Raising a lower bound a few operators at a time: one B–C σ bond and one C–H σ bond of methylborane with the three bonds at B in one plane, with one electron removed

Methylborane (CH₅B, SMILES CB), with the three bonds at B in one plane. Bond lengths in Å: C–B 1.57; C–H4 1.09. We keep 4 electrons in 4 delocalized RHF/cc-pVDZ orbitals, named by their main parts, and freeze the other 12. Filled in the mean field: 1 = σ(C–H4) + σ(C–B), 2 = σ(C–H4) − σ(C–B). Empty: 3 = σ*(C–H4) + σ*(C–B), 4 = σ*(C–H4) − σ*(C–B).

Let a_p and b_p remove an up and a down electron from orbital p, and E_pq = a_p†a_q + b_p†b_q. Then H = Σ h_pq E_pq + ½ Σ (pq|rs) (E_pq E_rs − δ_qr E_ps) is defined by these rounded integrals, with h_pq = h_qp and (pq|rs) = (qp|rs) = (rs|pq). Any others are set to zero. That can drop small repulsion integrals, apart from their mean field, which we add to h. With that and the rounding, this H is only a model of the active space. Energies are in millihartree.
h11 = −2283, h22 = −1955, h33 = −1281, h44 = −1165, h12 = 1, h13 = −231, h14 = 79, h23 = −5, h24 = −136, h34 = −44
(11|11) = 609, (11|22) = 519, (11|33) = 547, (11|44) = 491, (22|22) = 517, (22|33) = 486, (22|44) = 491, (33|33) = 550, (33|44) = 461, (44|44) = 515
(12|12) = 126, (13|13) = 106, (14|14) = 47, (23|23) = 62, (24|24) = 99, (34|34) = 74
(11|12) = 6, (11|13) = 89, (11|14) = −33, (11|23) = −9, (11|24) = 29, (11|34) = 10, (22|12) = −7, (22|13) = 48, (22|14) = −26, (22|23) = 5, (22|24) = 50, (22|34) = 17, (33|12) = 49, (33|13) = 67, (33|14) = −47, (33|23) = −29, (33|24) = 31, (33|34) = 48, (44|12) = −45, (44|13) = 56, (44|14) = −10, (44|23) = 27, (44|24) = 57, (44|34) = −14
(12|13) = −20, (12|14) = −27, (12|23) = −46, (12|24) = −6, (12|34) = 82, (13|14) = −9, (13|23) = 33, (13|24) = 67, (13|34) = −19, (14|23) = 37, (14|24) = −25, (14|34) = −30, (23|24) = 19, (23|34) = −39, (24|34) = 12

Here we take one electron away, and keep the same orbitals and geometry.

E₀ is the lowest energy of this finite-basis H for 3 electrons with total spin 1/2. ⟨H⟩ is linear in the moments γ_pq = ⟨E_pq⟩ and Γ(pq|rs) = ⟨E_pq E_rs⟩ − δ_qr γ_ps, the spin-free one- and two-electron reduced density matrices (RDMs). As H is real, we can take the state to be real, with γ_pq = γ_qp and Γ(pq|rs) = Γ(rs|pq) = Γ(qp|sr). Minimizing ⟨H⟩ over all values of the moments that meet a chosen set of necessary conditions is a semidefinite program, and gives a lower bound (the variational 2-RDM method, or bootstrap).

Our operators are the excitations E_pq, the triplet excitations M_pq = √6 b_p†a_q, the singlet pairs S_pq = b_q a_p + b_p a_q, the triplet pairs T_pq = √6 a_q a_p, the hole pairs S† and T†, and c_p = √2 a_p and c†. The square roots only clear fractions. Averaging a state over all directions of its spin leaves γ and Γ unchanged, so we always do so, for trial states too. Then γ and Γ determine the averages of our operators' products. Normal ordering gives
⟨S_pq†S_rs⟩ = Γ(pr|qs) + Γ(ps|qr)
⟨T_pq†T_rs⟩ = Γ(pr|qs) − Γ(ps|qr)
For holes, add 2δ_pq w_rs + 2δ_rs w_pq − δ_ps w_rq − δ_rq w_ps to each Γ(pq|rs), where w = δ − γ.

The N-representability conditions that we impose are:
- Sum rules, two for the number of electrons and one for the total spin: Σ γ_pp = 3, Σ_r Γ(pq|rr) = 2γ_pq and Σ Γ(pq|qp) = 0.
- Box bounds: 0 ≤ γ_pp ≤ 2, 0 ≤ Γ(pp|qq) ≤ 4, and any other γ is within ±1 and Γ within ±2.
- ⟨A†A⟩ ≥ 0 for each single operator A above.
- The square O†O has ⟨O†O⟩ ≥ 0 for every real combination O of the operators in a chosen basis, so that their moment matrix ⟨A†B⟩ is positive semidefinite. It has a block for each type of operator, and the constant 1 counts as type E. Complete blocks give the P (S, T), Q (S†, T†) and G (E, M) conditions.

This H is small enough to diagonalize, so we do that first. To make a trial state, we take the main kets of the exact lowest state, and optimize and round their amplitudes. This trial state, which we don't normalize, gives an upper bound. In its kets, pq creates the singlet pair a_p†b_q† + a_q†b_p†, pp creates a_p†b_p†, and a lone p creates a_p†.
ψ = 200|11 2⟩ − 16|23 1⟩ + 10|11 4⟩ − 10|33 2⟩ − 7|12 3⟩ − 4|14 2⟩ − 4|22 4⟩ + 4|33 1⟩ + 4|34 1⟩ − 4|44 2⟩ − 3|13 4⟩ − 3|22 3⟩ − 2|44 1⟩
Its energy is U ≈ −5026.031, and its correlation energy, counted from the determinant of its most occupied natural orbitals, is 14.5. The orbitals hold 1.98, 1.00, 0.02 and 0.01 electrons, each rounded separately. By the gap we mean U minus the lower bound, and by a gain or loss a rise or fall of the lower bound. We also solve with complete blocks beforehand, and use that bound and E₀ to judge our progress and decide when to stop.

We start with these operators in the basis:
Complete blocks: E, M
The bound is then −5050.02.

At each step we look for single operators or small groups that would rule out the current minimizer, and shortlist them, mainly by cheap estimates that use ψ. We try each candidate by solving again, and keep the one that raises the bound most per operator. Those that we show or work through are picked afterwards: the winner, and a sample that favours large gains and violations. Choices are made before rounding, and ties or very near ties are broken arbitrarily. Gains, losses and computed bounds follow from the rounded gaps, so a very small gain or loss shows as zero. Moments, matrix entries, weights and other diagnostics are each rounded from unrounded values, so they can disagree in the last digits, or show as zero when small. Numbers are computed in floating point unless they are called proved. Proved bounds are rounded outwards, and the windows between them come from the printed numbers, as do percentages. By the minimizer we mean the optimal moments, taken near their analytic centre if they aren't unique.

Step 1. The gap is 23.99. We try 22 candidates, and show 10.
(a) The minimizer has Γ(23|23) = −0.099 (0.00 in ψ; coefficient 62 in ⟨H⟩, counting every term with this moment), Γ(22|22) = 0.11 and Γ(33|33) = 0.010. For O = S33 + 0.6 S22,
⟨O†O⟩ = 2Γ(33|33) + 0.72Γ(22|22) + 2.4Γ(23|23) = 0.020 + 0.079 − 0.238 = −0.139, against 0.012 in ψ.
Adding S22 and S33 gains 1.97.
(b) The minimizer has Γ(12|12) = −0.22 (0.00 in ψ; coefficient 126 in ⟨H⟩) and Γ(11|11) = 1.83 (1.97 in ψ). For A = S11† and B = S22†,
⟨A†A⟩ = 4 − 4γ11 + 2Γ(11|11) = 0.00
⟨A†B⟩ = 2Γ(12|12) = −0.44, ⟨B†B⟩ = 4 − 4γ22 + 2Γ(22|22) = 0.00
So O = A + B has ⟨O†O⟩ = −0.88, against 0.025 in ψ.
Adding S11† and S22† gains 10.59.
Gains from other candidates: S11, S22 and S33 → 3.34; S22, S33 and S44 → 3.94; S22 and S44 → 1.99; S11† and S33† → 0.49; T13, T14 and T24 → 1.73; T13, T23 and T24 → 1.73; T13 and T24 → 0.75; T14 and T23 → 0.96.
We keep S11† and S22†.

The dual solution is a certificate: it writes ⟨H⟩ as the bound plus nonnegative terms, such as weighted squares. A term's slack is its value in ψ, so the slacks add up to the gap and show where the bound, or ψ, falls short. In a tight certificate, an operator's square can therefore have a large weight only if the operator nearly annihilates ψ. A certificate's split into squares isn't unique, so squares that we quote in different places can come from different splits.

Step 2. The gap is 13.40. We try 22 candidates, and show 10.
Slack in each block or other part of the certificate, leaving out any that rounds to zero: single operators 0.8, E 7.7, M 4.3, S† 0.6.
Terms with most slack, taking at most one from each block: the square of E24 + 0.7 E13 + 0.63 E23 − 0.48 E12 + … with weight 164 has 3.6; the square of M13 + M24 − 0.38 M14 − 0.22 M34 + … with weight 44 has 2.3.
(a) The minimizer has Γ(24|24) = −0.10 (0.00 in ψ; coefficient 99 in ⟨H⟩), Γ(23|23) = −0.08 (0.00 in ψ; coefficient 62 in ⟨H⟩), Γ(22|22) = 0.05, Γ(33|33) = 0.01, Γ(34|34) = 0.00 and Γ(44|44) = 0.01. For O = S22 + 0.9 S44 + 0.7 S33,
⟨O†O⟩ = 2Γ(22|22) + 1.62Γ(44|44) + 0.98Γ(33|33) + 3.6Γ(24|24) + 2.8Γ(23|23) + 2.52Γ(34|34) = 0.10 + 0.02 + 0.01 − 0.36 − 0.22 + 0.00 = −0.45, against 0.014 in ψ.
Adding S22, S33 and S44 gains 4.28.
(b) The minimizer has Γ(12|34) = −0.009 (−0.001 in ψ; coefficient 164 in ⟨H⟩) and Γ(11|34) = 0.005 (−0.002 in ψ; coefficient 20 in ⟨H⟩). For A = T13, B = T24 and C = T14,
⟨A†A⟩ = Γ(11|33) − Γ(13|31) = 0
⟨A†B⟩ = Γ(12|34) − Γ(14|32) = −0.012, ⟨B†B⟩ = Γ(22|44) − Γ(24|42) = 0
⟨A†C⟩ = Γ(11|34) − Γ(13|41) = 0.012, ⟨B†C⟩ = Γ(12|44) − Γ(14|42) = 0.008, ⟨C†C⟩ = Γ(11|44) − Γ(14|41) = 0.01
So O = A + 0.9B − 0.7C has ⟨O†O⟩ = −0.044, against 0.0033 in ψ.
Adding T13, T14 and T24 gains 1.59.
Gains from other candidates: S22 and S33 → 1.78; S22 and S44 → 2.54; S33† → 1.13; S33† and S44† → 2.08; S44† → 0.93; T13 and T23 → 0.47; T13, T23 and T24 → 1.63; T23 and T24 → 0.18.
We keep S22, S33 and S44. Since S33 takes an electron from the nearly empty σ*(C–H4) + σ*(C–B), it nearly annihilates ψ, and its square averages to only 0.011 there. The new certificate has S33 in the square of S44 + 0.96 S33 + 0.74 S22, with weight 17, and its cross terms with S33 supply 49 of the coefficient 62 of Γ(23|23) in ⟨H⟩.

In tables, O combines the new operators, and perhaps some already in the basis, so that its square has a negative average at the minimizer.

Step 3. The gap is 9.12. We try 22 candidates, and show 9.
The off-diagonal moments that lower the minimizer's energy most, relative to ψ, are Γ(13|24) = −0.073 (−0.049 in ψ; coefficient 134 in ⟨H⟩), Γ(14|14) = −0.10 (−0.04 in ψ; coefficient 47 in ⟨H⟩) and Γ(12|12) = −0.021 (−0.002 in ψ; coefficient 126 in ⟨H⟩).
The minimizer has γ22 = 1.016 (0.996 in ψ) and Γ(12|22) = 0.009 (−0.001 in ψ; coefficient −14 in ⟨H⟩). For A = S12† and B = S22†,
⟨A†A⟩ = 2 − γ11 − γ22 + Γ(11|22) + Γ(12|21) = 0
⟨A†B⟩ = −2γ12 + 2Γ(12|22) = 0.019, ⟨B†B⟩ = 4 − 4γ22 + 2Γ(22|22) = 0.035
So O = A − 0.4B has ⟨O†O⟩ = −0.010, against 0.0090 in ψ.
Adding S12† gains 0.32.
Other candidates:
add | O | ⟨O†O⟩ | in ψ | gain
S11 | S33 + 0.9 S44 + 0.6 S22 + 0.1 S11 | −0.047 | 0.0050 | 0.95
S12 | S44 + 0.3 S22 − 0.1 S12 | −0.0018 | 0.0081 | 0.02
S13 | S13 + S33 + 0.5 S22 | −0.022 | 0.0078 | 1.21
S34 | S34 + 0.5 S22 | −0.040 | 0.0036 | 0.42
S23† | S22† + 0.8 S11† − 0.06 S23† | −0.0033 | 0.022 | 0.06
S33† | S11† + S22† + 0.1 S33† | −0.015 | 0.025 | 0.41
T13, T23, T24 | T13 + 0.7 T24 + 0.6 T23 | −0.032 | 0.0020 | 1.75
T14, T23 | T14 + 0.9 T23 | −0.022 | 0.0021 | 0.82
We keep S13, which takes a singlet pair from σ(C–H4) + σ(C–B) and σ*(C–H4) + σ*(C–B). Since S13 takes an electron from the nearly empty σ*(C–H4) + σ*(C–B), it nearly annihilates ψ, and its square averages to only 0.016 there. The new certificate has S13 in the square of S13 + 0.64 S44 + 0.6 S33 + 0.37 S22, with weight 58.

Step 4. The gap is 7.91. We try 22 candidates, and show 9.
Slack by part: single operators 1.1, E 3.8, M 2.1, S 0.3, S† 0.6.
Terms with most slack: the square of E12 + 0.92 E34 − 0.77 E23 − 0.59 E13 + … with weight 141 has 1.8; the square of M13 − 0.61 M14 + 0.45 M24 − 0.28 M34 + … with weight 74 has 1.2.
The minimizer has γ22 = 1.011 (0.996 in ψ) and Γ(12|12) = −0.017 (−0.002 in ψ; coefficient 126 in ⟨H⟩). For A = S12†, B = S22† and C = S11†,
⟨A†A⟩ = 2 − γ11 − γ22 + Γ(11|22) + Γ(12|21) = 0.003
⟨A†B⟩ = −2γ12 + 2Γ(12|22) = 0.013, ⟨B†B⟩ = 4 − 4γ22 + 2Γ(22|22) = 0.029
⟨A†C⟩ = −2γ12 + 2Γ(11|12) = 0.000, ⟨B†C⟩ = 2Γ(12|12) = −0.035, ⟨C†C⟩ = 4 − 4γ11 + 2Γ(11|11) = 0.042
So O = A − 0.9B − 0.6C has ⟨O†O⟩ = −0.020, against 0.019 in ψ.
Adding S12† gains 0.21.
Other candidates:
add | O | ⟨O†O⟩ | in ψ | gain
S14 | S14 − 0.4 S44 | −0.0036 | 0.0024 | 0.29
S34 | S34 + 0.6 S22 | −0.035 | 0.0039 | 0.21
S12†, S33†, S44† | S22† + 0.9 S11† − 0.8 S12† + 0.05 S44† + 0.04 S33† | −0.035 | 0.020 | 0.58
S33† | S11† + S22† + 0.06 S33† | −0.012 | 0.016 | 0.25
S34† | S22† + 0.8 S11† + 0.03 S34† | −0.0015 | 0.023 | 0.04
T13, T14, T24 | T13 + 0.7 T24 − 0.6 T14 | −0.024 | 0.0040 | 1.29
T13, T23, T24 | T13 + 0.7 T24 + 0.6 T23 | −0.026 | 0.0020 | 1.42
T14, T23 | T14 + 0.9 T23 | −0.017 | 0.0021 | 0.67
We keep T13, T23 and T24. The new certificate has T23 in the square of T13 + 0.51 T24 + 0.41 T23, with weight 126.

Step 5. The gap is 6.49. We try 22 candidates, and show 9.
Off the diagonal, the energy is lowered most by Γ(13|24) = −0.071 (−0.049 in ψ; coefficient 134 in ⟨H⟩), Γ(14|14) = −0.08 (−0.04 in ψ; coefficient 47 in ⟨H⟩) and Γ(14|23) = −0.031 (−0.005 in ψ; coefficient 74 in ⟨H⟩).
The minimizer has Γ(12|12) = −0.017 (−0.002 in ψ; coefficient 126 in ⟨H⟩) and γ22 = 1.003 (0.996 in ψ). For A = S22†, B = S11† and C = S24†,
⟨A†A⟩ = 4 − 4γ22 + 2Γ(22|22) = 0.0256
⟨A†B⟩ = 2Γ(12|12) = −0.0335, ⟨B†B⟩ = 4 − 4γ11 + 2Γ(11|11) = 0.044
⟨A†C⟩ = −2γ24 + 2Γ(22|24) = −0.095, ⟨B†C⟩ = 2Γ(12|14) = 0.025, ⟨C†C⟩ = 2 − γ22 − γ44 + Γ(22|44) + Γ(24|42) = 0.99
So O = A + 0.7B + 0.1C has ⟨O†O⟩ = −0.0053, against 0.018 in ψ.
Adding S24† gains 0.15.
Other candidates:
add | O | ⟨O†O⟩ | in ψ | gain
S14 | S14 − 0.5 S44 | −0.0047 | 0.0021 | 0.36
S34 | S34 + 0.8 S22 | −0.055 | 0.0045 | 0.27
S12† | S22† + 0.7 S11† − 0.5 S12† | −0.0015 | 0.020 | 0.01
S23† | S22† + 0.8 S11† − 0.04 S23† | −0.0015 | 0.021 | 0.03
S24†, S44† | S22† + 0.7 S11† + 0.1 S24† + 0.04 S44† | −0.010 | 0.019 | 0.30
S33† | S22† + 0.9 S11† + 0.05 S33† | −0.0086 | 0.015 | 0.21
S33†, S44† | S11† + S22† + 0.05 S33† + 0.04 S44† | −0.017 | 0.015 | 0.37
T14 | T14 + 0.7 T23 | −0.011 | 0.0025 | 0.71
We keep T14, which takes a triplet pair from σ(C–H4) + σ(C–B) and σ*(C–H4) − σ*(C–B). The new certificate has T14 in the square of T14 + 0.75 T23 − 0.54 T24 − 0.2 T13, with weight 78, and its cross terms with T14 supply 117 of the coefficient 164 of Γ(12|43) in ⟨H⟩.

Step 6. The gap is 5.78. We try 20 candidates, and show 8.
Slack by part: E 2.8, M 1.8, S 0.2, S† 0.7, T 0.3.
Terms with most slack: the square of E23 + 0.77 E14 + 0.76 E13 − 0.68 E12 + … with weight 145 has 1.1; the square of M13 + 0.6 M24 − 0.44 M11 − 0.31 M14 + … with weight 83 has 1.0; the square of S22† + 0.86 S11† with weight 28 has 0.6.
The minimizer has Γ(12|12) = −0.017 (−0.002 in ψ; coefficient 126 in ⟨H⟩). For A = S11†, B = S22† and C = S33†,
⟨A†A⟩ = 4 − 4γ11 + 2Γ(11|11) = 0.039
⟨A†B⟩ = 2Γ(12|12) = −0.0334, ⟨B†B⟩ = 4 − 4γ22 + 2Γ(22|22) = 0.029
⟨A†C⟩ = 2Γ(13|13) = −0.23, ⟨B†C⟩ = 2Γ(23|23) = 0.00, ⟨C†C⟩ = 4 − 4γ33 + 2Γ(33|33) = 3.93
So O = A + 0.9B + 0.06C has ⟨O†O⟩ = −0.011, against 0.013 in ψ.
Adding S33† gains 0.29.
Other candidates:
add | O | ⟨O†O⟩ | in ψ | gain
S11 | S33 + 0.6 S44 + 0.08 S11 | −0.0089 | 0.0021 | 0.15
S12 | S44 + 0.5 S22 − 0.5 S33 − 0.1 S12 | −0.0033 | 0.0044 | 0.01
S34 | S34 + 0.9 S22 | −0.091 | 0.0050 | 0.44
S12† | S22† + 0.9 S11† − 0.8 S12† | −0.0078 | 0.024 | 0.12
S23†, S24†, S33† | S22† + 0.8 S11† − 0.1 S23† + 0.1 S24† + 0.05 S33† | −0.021 | 0.019 | 0.60
S24† | S22† + 0.7 S11† + 0.1 S24† | −0.011 | 0.018 | 0.31
T12 | T13 − T14 + 0.1 T12 | −0.012 | 0.018 | 0.63
We keep T12, which takes a triplet pair from σ(C–H4) + σ(C–B) and σ(C–H4) − σ(C–B). To see why T14 and T12 go together, note that T14|11 4⟩ = T12|11 2⟩. These kets have amplitudes 10 and 200 in ψ, so they cancel in T14 − 0.05 T12. Its square averages to 0.0048 in ψ, against 0.011 for T14 alone. The new certificate has T12 in the square of T14 − 0.49 T13 + 0.38 T23 − 0.04 T12 + …, with weight 124.

Step 7. The gap is 5.15. We try 19 candidates, and show 10.
(a) The minimizer has Γ(13|13) = −0.112 (−0.098 in ψ; coefficient 106 in ⟨H⟩), Γ(14|14) = −0.054 (−0.039 in ψ; coefficient 47 in ⟨H⟩), Γ(11|11) = 1.96, Γ(33|33) = 0.0066, Γ(34|34) = 0.0013 and Γ(44|44) = 0.0037. For O = S33 + 0.6 S44 + 0.07 S11,
⟨O†O⟩ = 2Γ(33|33) + 0.72Γ(44|44) + 0.0098Γ(11|11) + 2.4Γ(34|34) + 0.28Γ(13|13) + 0.168Γ(14|14) = 0.0132 + 0.0027 + 0.0192 + 0.0031 − 0.0314 − 0.0091 = −0.0023, against 0.0011 in ψ.
Adding S11 gains 0.03.
(b) The minimizer has Γ(23|24) = −0.028 (0.000 in ψ; coefficient 38 in ⟨H⟩), Γ(22|22) = 0.012, Γ(33|44) = 0.01 and Γ(34|43) = 0.00. For O = S34 + 0.8 S22,
⟨O†O⟩ = [Γ(33|44) + Γ(34|43)] + 1.28Γ(22|22) + 3.2Γ(23|24) = 0.010 + 0.015 − 0.090 = −0.065, against 0.0045 in ψ.
Adding S34 gains 0.29.
(c) The minimizer has Γ(12|12) = −0.016 (−0.002 in ψ; coefficient 126 in ⟨H⟩). For A = S11†, B = S22† and C = S33†,
⟨A†A⟩ = 4 − 4γ11 + 2Γ(11|11) = 0.037
⟨A†B⟩ = 2Γ(12|12) = −0.0326, ⟨B†B⟩ = 4 − 4γ22 + 2Γ(22|22) = 0.029
⟨A†C⟩ = 2Γ(13|13) = −0.22, ⟨B†C⟩ = 2Γ(23|23) = 0.00, ⟨C†C⟩ = 4 − 4γ33 + 2Γ(33|33) = 3.93
So O = A + 0.9B + 0.06C has ⟨O†O⟩ = −0.010, against 0.013 in ψ.
Adding S33† gains 0.27.
Gains from other candidates: S12 → 0.02; S14 → 0.03; S13† → 0.03; S24† → 0.16; S24† and S33† → 0.41; S24†, S33† and S44† → 0.49; T34 → 0.06.
We keep S34, which takes a singlet pair from σ*(C–H4) + σ*(C–B) and σ*(C–H4) − σ*(C–B).

Step 8. The gap is 4.86. We try 17 candidates, and show 7.
(a) The minimizer has Γ(34|44) = 0.0008 (−0.0005 in ψ; coefficient −28 in ⟨H⟩) and Γ(14|44) = 0.0023 (0.0013 in ψ; coefficient −20 in ⟨H⟩). For A = S14, B = S34 and C = S44,
⟨A†A⟩ = Γ(11|44) + Γ(14|41) = 0.0027
⟨A†B⟩ = Γ(13|44) + Γ(14|43) = −0.0046, ⟨B†B⟩ = Γ(33|44) + Γ(34|43) = 0.003
⟨A†C⟩ = 2Γ(14|44) = 0.0045, ⟨B†C⟩ = 2Γ(34|44) = 0.0016, ⟨C†C⟩ = 2Γ(44|44) = 0.007
So O = A + 0.8B − 0.6C has ⟨O†O⟩ = −0.0072, against 0.00041 in ψ.
Adding S14 gains 0.20.
(b) The minimizer has Γ(13|24) = −0.071 (−0.049 in ψ; coefficient 134 in ⟨H⟩) and Γ(14|23) = −0.023 (−0.005 in ψ; coefficient 74 in ⟨H⟩). For A = S34, B = S44 and C = S12,
⟨A†A⟩ = Γ(33|44) + Γ(34|43) = 0.003
⟨A†B⟩ = 2Γ(34|44) = 0.002, ⟨B†B⟩ = 2Γ(44|44) = 0.007
⟨A†C⟩ = Γ(13|24) + Γ(14|23) = −0.095, ⟨B†C⟩ = 2Γ(14|24) = 0.05, ⟨C†C⟩ = Γ(11|22) + Γ(12|21) = 0.97
So O = A − 0.5B + 0.1C has ⟨O†O⟩ = −0.012, against 0.0016 in ψ.
Adding S12 gains 0.45.
Gains from other candidates: S12 and S23 → 0.81; S24 → 0.14; S24† and S33† → 0.42; S33† → 0.23; T34 → 0.03.
We keep S12, which takes a singlet pair from σ(C–H4) + σ(C–B) and σ(C–H4) − σ(C–B). Note that S34|34 1⟩ = −2 S12|11 2⟩ and S34|13 4⟩ = S12|11 2⟩. In ψ, |34 1⟩, |13 4⟩ and |11 2⟩ have amplitudes 4, −3 and 200, so they cancel in S34 + 0.055 S12. Its square averages to 0.000001 in ψ, against 0.0030 for S34 alone. The new certificate has S12 in the square of S34 − 0.3 S44 + 0.15 S33 + 0.1 S12 + …, with weight 89, and its cross terms with S12 supply 18 of the coefficient 74 of Γ(14|23) in ⟨H⟩.

Step 9. The gap is 4.41. We try 14 candidates, and show 9.
(a) The minimizer has Γ(12|23) = 0.040 (0.016 in ψ; coefficient −92 in ⟨H⟩) and Γ(13|24) = −0.068 (−0.049 in ψ; coefficient 134 in ⟨H⟩). For A = S23, B = S34 and C = S12,
⟨A†A⟩ = Γ(22|33) + Γ(23|32) = 0.021
⟨A†B⟩ = Γ(23|34) + Γ(24|33) = −0.004, ⟨B†B⟩ = Γ(33|44) + Γ(34|43) = 0.007
⟨A†C⟩ = Γ(12|23) + Γ(13|22) = 0.149, ⟨B†C⟩ = Γ(13|24) + Γ(14|23) = −0.080, ⟨C†C⟩ = Γ(11|22) + Γ(12|21) = 0.97
So O = A − 0.9B − 0.2C has ⟨O†O⟩ = −0.016, against 0.0031 in ψ.
Adding S23 gains 0.36.
(b) The minimizer has Γ(23|34) = 0.0005 (−0.0026 in ψ; coefficient −78 in ⟨H⟩) and Γ(13|42) = 0.0100 (0.0078 in ψ; coefficient 134 in ⟨H⟩). For A = T14, B = T34, C = T23 and D = T12,
⟨A†A⟩ = Γ(11|44) − Γ(14|41) = 0.0120
⟨A†B⟩ = Γ(13|44) − Γ(14|43) = −0.0021, ⟨B†B⟩ = Γ(33|44) − Γ(34|43) = 0.0040
⟨A†C⟩ = Γ(12|43) − Γ(13|42) = −0.0118, ⟨B†C⟩ = Γ(23|34) − Γ(24|33) = 0.0052, ⟨C†C⟩ = Γ(22|33) − Γ(23|32) = 0.0169
⟨A†D⟩ = Γ(11|24) − Γ(12|41) = 0.145, ⟨B†D⟩ = Γ(13|24) − Γ(14|23) = −0.057, ⟨C†D⟩ = Γ(12|23) − Γ(13|22) = −0.069, ⟨D†D⟩ = Γ(11|22) − Γ(12|21) = 2.96
So O = A − 0.8B + 0.7C − 0.05D has ⟨O†O⟩ = −0.0030, against 0.0012 in ψ.
Adding T34 gains 0.08.
Gains from other candidates: S11 → 0.31; S24 → 0.11; S12† → 0.02; S23† → 0.01; S24† → 0.20; S33† → 0.28; S44† → 0.07.
We keep S23, which takes a singlet pair from σ(C–H4) − σ(C–B) and σ*(C–H4) + σ*(C–B). The new certificate has S23 in the square of S34 − 0.49 S23 − 0.27 S44 + 0.16 S12 + …, with weight 76, and its cross terms with S23 supply −75 of the coefficient −78 of Γ(23|34) in ⟨H⟩.

Step 10. The gap is 4.05. We try 11 candidates, and show 7.
Slack by part: single operators 0.09, E 1.31, M 1.17, S 0.31, S† 0.66, T 0.51.
Terms with most slack: the square of S22† + 0.82 S11† with weight 30 has 0.7; the square of M13 − 0.6 M11 + 0.41 M34 + 0.16 M33 + … with weight 68 has 0.6; the square of E14 + 0.96 E23 − 0.67 E12 + 0.64 E13 + … with weight 126 has 0.6.
Off the diagonal, the energy is lowered most by Γ(12|23) = 0.039 (0.016 in ψ; coefficient −92 in ⟨H⟩), Γ(13|13) = −0.118 (−0.098 in ψ; coefficient 106 in ⟨H⟩), Γ(13|24) = −0.063 (−0.049 in ψ; coefficient 134 in ⟨H⟩) and Γ(12|12) = −0.013 (−0.002 in ψ; coefficient 126 in ⟨H⟩).
add | O | ⟨O†O⟩ | in ψ | gain
S11 | S33 + 0.8 S44 + 0.1 S11 | −0.013 | 0.0052 | 0.83
S14 | S14 − 0.5 S23 − 0.5 S33 | −0.0027 | 0.0010 | 0.24
S12† | S22† + 0.9 S11† − 0.7 S12† | −0.0020 | 0.023 | 0.03
S24† | S22† + 0.7 S11† + 0.1 S24† | −0.0048 | 0.018 | 0.15
S33† | S11† + 0.9 S22† + 0.06 S33† | −0.012 | 0.013 | 0.30
S44† | S22† + 0.9 S11† + 0.03 S44† | −0.0028 | 0.023 | 0.07
T34 | T13 + 0.4 T23 + 0.4 T24 − 0.4 T34 | −0.0010 | 0.0033 | 0.04
We keep S11, which takes a singlet pair from σ(C–H4) + σ(C–B). Note that S33|33 2⟩ = S11|11 2⟩. These kets have amplitudes −10 and 200 in ψ, so they cancel in S33 + 0.05 S11. Its square averages to 0.0016 in ψ, against 0.011 for S33 alone. The new certificate has S11 in the square of S33 − 0.72 S13 + 0.68 S44 + 0.12 S11 + …, with weight 71, and its cross terms with S11 supply 35 of the coefficient 106 of Γ(13|13) in ⟨H⟩.

Step 11. The gap is 3.22. We try 10 candidates, and show 7.
(a) The minimizer has Γ(23|43) = 0.0012 (−0.0006 in ψ; coefficient −78 in ⟨H⟩), Γ(13|13) = −0.119 (−0.098 in ψ; coefficient 106 in ⟨H⟩), Γ(11|11) = 1.97, Γ(12|14) = 0.019, Γ(22|44) = 0.0023, Γ(24|42) = −0.0023 and Γ(33|33) = 0.0081. For O = S24 − 0.8 S33 − 0.06 S11,
⟨O†O⟩ = [Γ(22|44) + Γ(24|42)] + 1.28Γ(33|33) + 0.0072Γ(11|11) − 3.2Γ(23|43) − 0.24Γ(12|14) + 0.192Γ(13|13) = 0.0000 + 0.0104 + 0.0142 − 0.0038 − 0.0046 − 0.0228 = −0.0066, against 0.00073 in ψ.
Adding S24 gains 0.46.
(b) The minimizer has Γ(12|12) = −0.012 (−0.002 in ψ; coefficient 126 in ⟨H⟩). For A = S22†, B = S11† and C = S23†,
⟨A†A⟩ = 4 − 4γ22 + 2Γ(22|22) = 0.0216
⟨A†B⟩ = 2Γ(12|12) = −0.02439, ⟨B†B⟩ = 4 − 4γ11 + 2Γ(11|11) = 0.0276
⟨A†C⟩ = −2γ23 + 2Γ(22|23) = 0.011, ⟨B†C⟩ = 2Γ(12|13) = 0.022, ⟨C†C⟩ = 2 − γ22 − γ33 + Γ(22|33) + Γ(23|32) = 1.00
So O = A + 0.9B − 0.03C has ⟨O†O⟩ = −0.00089, against 0.022 in ψ.
Adding S23† gains 0.02.
Gains from other candidates: S12† → 0.01; S24† → 0.10; S33† → 0.35; S44† → 0.06; T34 → 0.04.
We keep S24, which takes a singlet pair from σ(C–H4) − σ(C–B) and σ*(C–H4) − σ*(C–B). The new certificate has S24 in the square of S24 − 0.63 S33 + 0.4 S13 − 0.08 S11 + …, with weight 103, and its cross terms with S24 supply −33 of the coefficient −54 of Γ(12|14) in ⟨H⟩.

Step 12. The gap is 2.764. We try 9 candidates, and show 8.
Slack by part: E 0.93, M 0.46, S 0.36, S† 0.63, T 0.38.
(a) The minimizer has Γ(12|12) = −0.012 (−0.002 in ψ; coefficient 126 in ⟨H⟩). For A = S11†, B = S22† and C = S33†,
⟨A†A⟩ = 4 − 4γ11 + 2Γ(11|11) = 0.028
⟨A†B⟩ = 2Γ(12|12) = −0.0232, ⟨B†B⟩ = 4 − 4γ22 + 2Γ(22|22) = 0.019
⟨A†C⟩ = 2Γ(13|13) = −0.24, ⟨B†C⟩ = 2Γ(23|23) = 0.00, ⟨C†C⟩ = 4 − 4γ33 + 2Γ(33|33) = 3.94
So O = A + 0.9B + 0.06C has ⟨O†O⟩ = −0.013, against 0.013 in ψ.
Adding S33† gains 0.320.
(b) The minimizer has Γ(12|12) = −0.012 (−0.002 in ψ; coefficient 126 in ⟨H⟩) and Γ(11|12) = 0.010 (0.001 in ψ; coefficient 12 in ⟨H⟩). For A = S22†, B = S11† and C = S12†,
⟨A†A⟩ = 4 − 4γ22 + 2Γ(22|22) = 0.01929
⟨A†B⟩ = 2Γ(12|12) = −0.02325, ⟨B†B⟩ = 4 − 4γ11 + 2Γ(11|11) = 0.02801
⟨A†C⟩ = −2γ12 + 2Γ(12|22) = −0.00279, ⟨B†C⟩ = −2γ12 + 2Γ(11|12) = 0.00424, ⟨C†C⟩ = 2 − γ11 − γ22 + Γ(11|22) + Γ(12|21) = 0.0019
So O = A + 0.9B − 0.5C has ⟨O†O⟩ = −0.00042, against 0.023 in ψ.
Adding S12† gains 0.004.
Gains from other candidates: S14 → 0.087; S13† → 0.139; S23† → 0.021; S24† → 0.138; S44† → 0.048; T34 → 0.081.
We keep S33†, which puts a singlet pair into σ*(C–H4) + σ*(C–B). Note that S11†|33 2⟩ = S33†|11 2⟩. These kets have amplitudes −10 and 200 in ψ, so they cancel in S11† + 0.05 S33†. Its square averages to 0.0041 in ψ, against 0.014 for S11† alone. The new certificate has S33† in the square of S11† + 0.87 S22† + 0.06 S33†, with weight 28.

With 17 operators added, the bound is −5028.475 and the gap is 2.444. We stop here, because little is left to gain in this way.

Gains from completing one block: S → 0.089; S† → 0.207; T → 0.067; T† → 0.000.
Completing every block, which gives all of P, Q and G, would leave a gap of 1.966. Adding the T1 and T2 conditions as well, ⟨O†O + OO†⟩ ≥ 0 for every cubic O, would leave 0.211.

To see which of the first 11 choices still matter, we take each out of the final basis in turn:
operators | gain when added | loss if removed now
S11†, S22† | 10.59 | 10.96
S22, S33, S44 | 4.28 | 6.37
S13 | 1.21 | 0.186
T13, T23, T24 | 1.42 | 0.546
T14 | 0.71 | 0.117
T12 | 0.63 | 0.097
S34 | 0.29 | 2.02
S12 | 0.45 | 1.92
S23 | 0.36 | 1.25
S11 | 0.83 | 1.22
S24 | 0.46 | 0.421

The sum-of-squares certificate for the conditions that we chose, rounded to rational numbers and verified in exact arithmetic, proves E₀ ≥ −5028.476. These are some of its main squares:
weight | operator | slack
269 | S34 − 0.46 S23 + 0.26 S33 − 0.21 S44 + … | 0.14
269 | E13 + 0.45 E24 + 0.22 E33 − 0.22 E14 + … | 0.22
103 | S44 + 0.76 S33 − 0.39 S24 + 0.22 S22 + … | 0.09
69 | M34 − 0.62 M23 + 0.42 M33 + 0.41 M43 + … | 0.14
49 | M13 − 0.37 M14 − 0.19 M11 + 0.18 M44 + … | 0.08
35 | M44 + 0.96 M33 − 0.74 M24 − 0.43 M23 + … | 0.20

With the trial state, we have proved −5028.476 ≤ E₀ ≤ −5026.031, a window of 2.445, or 17% of ψ's correlation energy. Our earlier diagonalization gave E₀ ≈ −5026.238, so the lower bound is off by 2.238 and the upper by 0.207.